Sums of squares for the gap of a qutrit chain with a matrix-product ground state

On an infinite chain with the states |0⟩, |1⟩, |2⟩, Ω has amplitudes ⋯A(s₁)A(s₂)⋯, where
A(0) = [[1,0], [3,1]]
A(1) = [[1,1], [1,0]]
A(2) = [[1,0], [−2,1]]
In H = Σhᵢ, each h projects 2 adjacent sites on the kernel of their density matrix in Ω. Bound the bulk gap Δ.

All bounds are rounded outwards (lower ones down, upper ones up). The percentage width comes from the printed bounds.

The entries of A(s₁)A(s₂) give the 2-site states that occur in Ω:
(1,1): |00⟩ + |01⟩ + |02⟩ + 4|10⟩ + 2|11⟩ − |12⟩ + |20⟩ + |21⟩ + |22⟩
(1,2): |01⟩ + |10⟩ + |11⟩ + |12⟩ + |21⟩
(2,1): 6|00⟩ + 4|01⟩ + |02⟩ + |10⟩ + |11⟩ + |12⟩ + |20⟩ − |21⟩ − 4|22⟩
(2,2): |00⟩ + 3|01⟩ + |02⟩ + |11⟩ + |20⟩ − 2|21⟩ + |22⟩
They span 4 of 9 dimensions. Products of length 2 span all 2×2 matrices and 3 sites have exactly 4 zero-energy states. So on any longer stretch those differ only by their end indices, and Ω is the infinite chain's only one. The range of h is the orthogonal complement, spanned by these orthogonal vectors (squared norms in brackets):
φ₁ = |02⟩ − |20⟩ (2)
φ₂ = |00⟩ − |02⟩ − |20⟩ + |22⟩ (4)
φ₃ = 2|01⟩ − 2|10⟩ − 3|12⟩ + 3|21⟩ (26)
φ₄ = |00⟩ − 4|01⟩ − 4|10⟩ + 10|11⟩ − |12⟩ − |21⟩ − |22⟩ (136)
φ₅ = 82|00⟩ − 56|01⟩ + 85|02⟩ − 56|10⟩ − 30|11⟩ + 71|12⟩ + 85|20⟩ + 71|21⟩ + 88|22⟩ (46172)

The transfer map E(X) = ΣA(s)XA(s)ᵀ is [[3,1,1,1], [2,2,1,0], [2,1,2,0], [14,1,1,2]] on X₁₁,X₁₂,X₂₁,X₂₂. From (x − 1)(x − 7)(x² − x − 4) = 0 its top eigenvalue is λ = 7, with left eigenvector L = [[10,3], [3,2]] and right R = [[2,1], [1,6]]. The next in modulus is 2.562, so the correlation length is 0.995.

Upper bound. Superpose, with phases zˣ = e^(ikx), the states in which site x has B in place of A, where B(0) = 2e₂₂, B(1) = e₁₁ + 2e₁₂, B(2) = e₂₁ + 2e₂₂ in matrix units eᵢⱼ. A term of H feels only the copies with B under it, and each φ with N ≠ 0 contributes:
φ | N = ⟨φ|BA + zAB⟩ | tr(N†LNR)/‖φ‖²
φ₁ | (−11+z)e₂₁ | 244 − 44 cos k
φ₃ | (−5+2z)e₁₁ − 10e₁₂ + 13e₂₁ + 3e₂₂ | 2895/13 − (226/13) cos k
φ₄ | (5+4z)e₁₁ + (−2−z)e₂₁ − e₂₂ | 331/68 + (80/17) cos k
φ₅ | (−695+56z)e₁₁ + (584−167z)e₂₁ + 751e₂₂ | 251.38 − 17.351 cos k
The sum 722.9 − 74.03 cos k, over λ²tr(LR) = 1862, is the energy per site: 0.4280 at k = π. Less their component 123/133 along Ω, copies 0,1,2,3 sites apart overlap by 0.679, −0.271, 0.0543, −0.0130, and the Fourier sum of all overlaps is the squared norm per site, 1.362. So Δ ≤ 0.315. The single mode Σₓe^(ikx)(Oₓ − ⟨O⟩)Ω with O = |0⟩⟨1| and k = 0 gives 0.558. Optimizing B on 1, 2, 3, 4, 5 sites (8, 24, 72, 216, 648 parameters, 2 s) gives Δ ≤ 0.309, 0.292, 0.291, 0.291, 0.291 at k = π.

Lower bounds. Let εₘ be the least nonzero level of m consecutive terms with open ends. Terms more than 1 apart commute, so their products are ≥ 0, and ‖h‖ ≤ 1. Squaring the block and adding its translates, as Knabe did, then gives Δ ≥ (mεₘ − 1)/(m − 1). Gosset and Mozgunov's weights j(m + 1 − j) on the terms give (25/21)(ε₄ − 1/5) at m = 4. More flexibly, a semidefinite program makes Σᵢⱼhᵢhⱼ/(m − |i − j|) − γΣhᵢ/m + Y⊗1 − 1⊗Y ≥ 0 on the block, where Y acts on the excited states of m − 1 terms, within each class of strings that they connect. Over all translates Y cancels and only distant products are missing, so H² ≥ γH and Δ ≥ γ.
m | largest matrix | εₘ ≥ | Knabe | Gosset–Mozgunov | unknowns in Y | γ | seconds
2 | 27 | 0.3052 | none | none | 15 | fails (≈ −0.13) | 0.01
3 | 81 | 0.3100 | none | 1/72 | 276 | 0.204 | 0.1
4 | 243 | 0.2801 | 0.0401 | 0.0953 | 3003 | 0.272 | 8

What mattered at m = 3. Each version of that inequality is limited by a worst block state (uncertified), whose products at distance 0, 1, … add up to about the best γ, in units of its energy. With Y = 0 it has 24.5, 51.0, 24.5% of its energy on successive terms, whereas Y forces equal shares.
version | products by distance | γ
Y = 0 | 1.000, −1.038, 0.021 | none
no products beyond distance 1 | 1.0000, −0.9939 | 0.00611
full | 1.000, −0.826, 0.030 | 0.204

So 0.272 ≤ Δ ≤ 0.291, a width of 6.5% of the upper bound. A ring of 9 sites has gap 0.293 (uncertified), but these bounds are for the infinite chain.